Freezing one spin at a time: a lower bound for the dication of 1-phenylnaphthalene in the Hubbard model

The neutral parent is C₁₆H₁₂, with the SMILES c1ccc(-c2cccc3ccccc23)cc1. Its 16 carbons, numbered in that order, have one π orbital each, and the 18 bonds are 1–2–…–14, 15–16, 1–16, 4–15, 5–14 and 9–14. The Hamiltonian is H = −t Σ hᵢⱼ + U Σ nᵢ↑nᵢ↓, where hᵢⱼ = Σσ (c†ᵢσ cⱼσ + h.c.) hops along a bond. Here t = 1 and U = 1, so energies are in units of t.

We bound E₀, the lowest energy of this finite lattice model with 14 π electrons, from below using only 16×16 matrices.

Bounds are rounded outwards (lower ones down, upper ones up), unless marked “about”. Gaps and percentages come from the printed numbers.

The Hückel levels are ±2.413, ±2.055, ±1.637, ±1.414, ±1 (three times) and ±0.522, so 14 free electrons close a shell below a gap of 0.478. Minimizing the one-body part and the interaction separately gives about −21.04. From above, the best determinant found gives −17.944 and a matrix-product state of bond dimension 200 gives E₀ ≤ −18.188, a correlation energy of 0.244.

Every multiplet has a state with seven electrons of each spin. Write H = H↑ + H↓, where H↑ has the up spins' one-body terms and half of the interaction. The down electrons don't move in H↑ (a Falicov–Kimball model), so its minimum is found by freezing them on seven atoms, raising those by 0.5, and filling the lowest seven levels. H↓ has the same minimum. There are 11,440 patterns, in 7,018 symmetry classes, and all were bounded in interval arithmetic in 0.8 s. These are the lowest eight and the highest two. A bond is cut if just one of its ends holds a frozen electron.

frozen on | equivalent patterns | bonds cut | moving electrons there | energy ≥
{1, 3, 5, 6, 8, 10, 13} | 2 | 13 | 2.27 | −9.2701
{3, 5, 6, 8, 10, 13, 15} | 1 | 13 | 2.26 | −9.2671
{1, 3, 5, 6, 8, 10, 15} | 1 | 13 | 2.25 | −9.2624
{3, 5, 6, 8, 10, 11, 13} | 2 | 11 | 2.28 | −9.2618
{1, 5, 6, 8, 10, 11, 13} | 1 | 11 | 2.29 | −9.2609
{3, 5, 6, 8, 10, 12, 13} | 2 | 11 | 2.29 | −9.2608
{1, 5, 6, 8, 10, 12, 13} | 1 | 11 | 2.30 | −9.2600
{1, 3, 5, 6, 8, 13, 15} | 1 | 13 | 2.25 | −9.2595
{2, 3, 4, 9, 14, 15, 16} | 1 | 7 | 2.92 | −8.9525
{2, 3, 9, 11, 14, 15, 16} | 1 | 10 | 2.99 | −8.9377

With {1, 3, 5, 6, 8, 10, 13} frozen, the filled levels are −2.216, −1.906, −1.438, −1.158, −0.925, −0.893 and −0.735, and the next is −0.148. Before rounding, the filled levels add up to the table's first energy, so E₀ ≥ 2×(−9.2701) = −18.5402. That closes 88% of the distance from −21.04 to the upper bound and leaves 144% of the correlation energy.

Nothing yet makes the frozen and the moving electrons share one density, as the two spins do at Sᶻ = 0 in any multiplet. Adding Σ wᵢ(nᵢ↑ − nᵢ↓) to H↑ and subtracting it from H↓ leaves H unchanged, and keeps the halves mirror images. A moving electron now pays wᵢ and a frozen one −wᵢ. The table gives mean densities per spin and atom for the pattern above, each rounded on its own, and tuned values of w, with w₁ = 0.

equivalent atoms | frozen | moving | trial state | w
1 | 1 | 0.35 | 0.43 | 0
2, 16 | 0 | 0.56 | 0.48 | 0.03
3, 15 | 1/2 | 0.41 | 0.45 | 0.01
4 | 0 | 0.53 | 0.45 | 0.03
5 | 1 | 0.31 | 0.38 | −0.01
6 | 1 | 0.32 | 0.41 | −0.01
7 | 0 | 0.55 | 0.45 | 0.01
8 | 1 | 0.27 | 0.35 | −0.03
9 | 0 | 0.55 | 0.48 | 0.04
10 | 1 | 0.33 | 0.40 | −0.01
11 | 0 | 0.49 | 0.46 | 0.02
12 | 0 | 0.49 | 0.44 | 0.01
13 | 1 | 0.33 | 0.41 | 0
14 | 0 | 0.54 | 0.48 | 0.04

lowest patterns now | bonds cut | filled levels' sum ≥ | Σw over the pattern | energy ≥
{2, 7, 9, 10, 12, 13, 16} | 11 | −9.0493 | 0.11 | −9.1593
{2, 4, 7, 9, 10, 12, 13} | 12 | −9.0474 | 0.11 | −9.1574
{2, 5, 7, 9, 10, 12, 13} | 12 | −9.0852 | 0.07 | −9.1552
{2, 4, 9, 10, 11, 13, 16} | 12 | −9.0144 | 0.14 | −9.1544
{2, 4, 7, 10, 12, 13, 16} | 13 | −9.0542 | 0.1 | −9.1542
{2, 4, 9, 10, 12, 13, 16} | 12 | −9.0240 | 0.13 | −9.1540

So E₀ ≥ 2×(−9.1593) = −18.3186, and the gap shrinks by 63%, to 54% of the correlation energy. For other U and electron numbers N the same steps give:

U | N | a lowest pattern at w = 0 | bonds cut | E₀ ≥ | with tuned w | E₀ ≤ (determinant)
−4 | 14 | {2, 4, 7, 10, 12, 14, 16} | 16 | −39.057 | −38.898 | −35.643
0.5 | 14 | {1, 3, 5, 6, 8, 10, 13} | 13 | −19.731 | −19.599 | −19.490
2 | 14 | {1, 3, 5, 6, 8, 10, 15} | 13 | −16.509 | −16.253 | −14.860
4 | 14 | {1, 3, 5, 6, 8, 13, 15} | 13 | −13.649 | −13.439 | −9.939
8 | 14 | {2, 3, 7, 11, 13, 15, 16} | 10 | −10.845 | −10.539 | −6.457
16 | 14 | {2, 3, 7, 11, 13, 15, 16} | 10 | −8.985 | −8.547 | −4.887
1 | 12 | {2, 3, 5, 8, 15, 16} | 9 | −17.631 | −17.491 | −16.883
1 | 16 | {1, 3, 5, 7, 9, 11, 13, 15} | 18 | −18.521 | −18.521 | −18.084